Keeping one direction of a positive remainder for a quadratic-plus-quartic potential in three dimensions

(a) A particle in three dimensions has H = −∇² + V with V = 4r⁴ + 4r² (ħ²/2m = 1). E₀ is its lowest energy with angular momentum ℓ = 2. Compare V with a solvable potential, then improve that bound by the Cauchy–Schwarz inequality.
(b) As in (a), with ℓ = 3.

Bounds are rounded outwards (lower ones down, upper ones up). Percentages come from the rounded numbers as printed.

(a) Writing ψ = r²Yf(r), with Y a spherical harmonic, makes f a radial function in 7 dimensions, with ∇²f = f″ + 6f′/r and weight r⁶.

With the harmonic potential V₀ = 16r², H₀ has levels eₙ = 4(4n + 7). It has φ = e^(−2r²) at energy e₀ = 28 and a gap Δ = 16 above it. The remainder P = V − V₀ + 9 is nonnegative,
  V − V₀ + 9 = 4r⁴ − 12r² + 9 = 4(r² − 3/2)² ≥ 0
and dropping it gives E₀ ≥ 28 − 9 = 19.

Keep instead P ≥ |Pφ⟩⟨Pφ|/⟨P⟩ and H₀ ≥ e₀ + Δ(1 − |φ⟩⟨φ|). Their sum exceeds e₀ by at least the lower eigenvalue δ of a 2 × 2 matrix on the span of φ and Pφ, with trace Δ + ⟨P²⟩/⟨P⟩ and determinant Δ⟨P⟩. Averaging over the normalized φ², ⟨rⁿ⁺²⟩/⟨rⁿ⟩ = (n + 7)/8, so ⟨r²⟩ = 7/8, ⟨r⁴⟩ = 63/64, ⟨r⁶⟩ = 693/512 and ⟨r⁸⟩ = 9009/4096. Then
  ⟨P⟩ = ⟨4r⁴ − 12r² + 9⟩ = 63/16 − 21/2 + 9 = 39/16
  ⟨P²⟩ = ⟨16r⁸ − 96r⁶ + 216r⁴ − 216r² + 81⟩ = 9009/256 − 2079/16 + 1701/8 − 189 + 81 = 2529/256
  trace = 16 + (2529/256)/(39/16) = 4171/208 and determinant = 39
so E₀ ≥ 19 + δ = 19 + 4171/416 − √((4171/416)² − 39) > 21.182. From above, φ itself gives E₀ ≤ 19 + 39/16 = 343/16 < 21.438.

Take f = (1 + r²)φ with φ = e^(−9r²/4), so that f′/φ = −9r³/2 − 5r/2. Averaging over the normalized φ², ⟨rⁿ⁺²⟩/⟨rⁿ⟩ = (n + 7)/9, so ⟨r²⟩ = 7/9, ⟨r⁴⟩ = 7/9, ⟨r⁶⟩ = 77/81 and ⟨r⁸⟩ = 1001/729. Then
  norm = ⟨r⁴ + 2r² + 1⟩ = 7/9 + 14/9 + 1 = 10/3
  kinetic = ⟨81r⁶/4 + 45r⁴/2 + 25r²/4⟩ = 77/4 + 35/2 + 175/36 = 749/18
  potential = ⟨4r⁸ + 12r⁶ + 12r⁴ + 4r²⟩ = 4004/729 + 308/27 + 28/3 + 28/9 = 21392/729
and E₀ ≤ (749/18 + 21392/729)/(10/3) = 103453/4860 < 21.287.

So 21.182 ≤ E₀ ≤ 21.287, a gap of 0.49% of the height above the bottom of the well. Numerically (uncertified) E₀ ≈ 21.2619. On the same scale the lower bounds 19.000 and 21.182 miss it by 11% and 0.38%, and the upper bounds 21.438 and 21.287 by 0.83% and 0.12%. The projection recovers 96% of what dropping P lost.

(b) Writing ψ = r³Yf(r), with Y a spherical harmonic, makes f a radial function in 9 dimensions, with ∇²f = f″ + 8f′/r and weight r⁸.

With the harmonic potential V₀ = 16r², H₀ has levels eₙ = 4(4n + 9). It has φ = e^(−2r²) at energy e₀ = 36 and a gap Δ = 16 above it. The remainder P = V − V₀ + 9 is nonnegative,
  V − V₀ + 9 = 4r⁴ − 12r² + 9 = 4(r² − 3/2)² ≥ 0
and dropping it gives E₀ ≥ 36 − 9 = 27.

Averaging over the normalized φ², ⟨rⁿ⁺²⟩/⟨rⁿ⟩ = (n + 9)/8, so ⟨r²⟩ = 9/8, ⟨r⁴⟩ = 99/64, ⟨r⁶⟩ = 1287/512 and ⟨r⁸⟩ = 19305/4096. Then
  ⟨P⟩ = ⟨4r⁴ − 12r² + 9⟩ = 99/16 − 27/2 + 9 = 27/16
  ⟨P²⟩ = ⟨16r⁸ − 96r⁶ + 216r⁴ − 216r² + 81⟩ = 19305/256 − 3861/16 + 2673/8 − 243 + 81 = 1593/256
  trace = 16 + (1593/256)/(27/16) = 315/16 and determinant = 27
so E₀ ≥ 27 + δ = 27 + 315/32 − √((315/32)² − 27) > 28.483. From above, φ itself gives E₀ ≤ 27 + 27/16 = 459/16 < 28.688.

Take f = (1 + 5r²/3)φ with φ = e^(−5r²/2), so that f′/φ = −25r³/3 − 5r/3. Averaging over the normalized φ², ⟨rⁿ⁺²⟩/⟨rⁿ⟩ = (n + 9)/10, so ⟨r²⟩ = 9/10, ⟨r⁴⟩ = 99/100, ⟨r⁶⟩ = 1287/1000 and ⟨r⁸⟩ = 3861/2000. Then
  norm = ⟨25r⁴/9 + 10r²/3 + 1⟩ = 11/4 + 3 + 1 = 27/4
  kinetic = ⟨625r⁶/9 + 250r⁴/9 + 25r²/9⟩ = 715/8 + 55/2 + 5/2 = 955/8
  potential = ⟨100r⁸/9 + 220r⁶/9 + 52r⁴/3 + 4r²⟩ = 429/20 + 1573/50 + 429/25 + 18/5 = 7367/100
and E₀ ≤ (955/8 + 7367/100)/(27/4) = 38609/1350 < 28.600.

So 28.483 ≤ E₀ ≤ 28.600, a gap of 0.41% of the height above the bottom of the well. Numerically (uncertified) E₀ ≈ 28.5853. On the same scale the lower bounds 27.000 and 28.483 miss it by 5.5% and 0.36%, and the upper bounds 28.688 and 28.600 by 0.36% and 0.051%. The projection recovers 94% of what dropping P lost.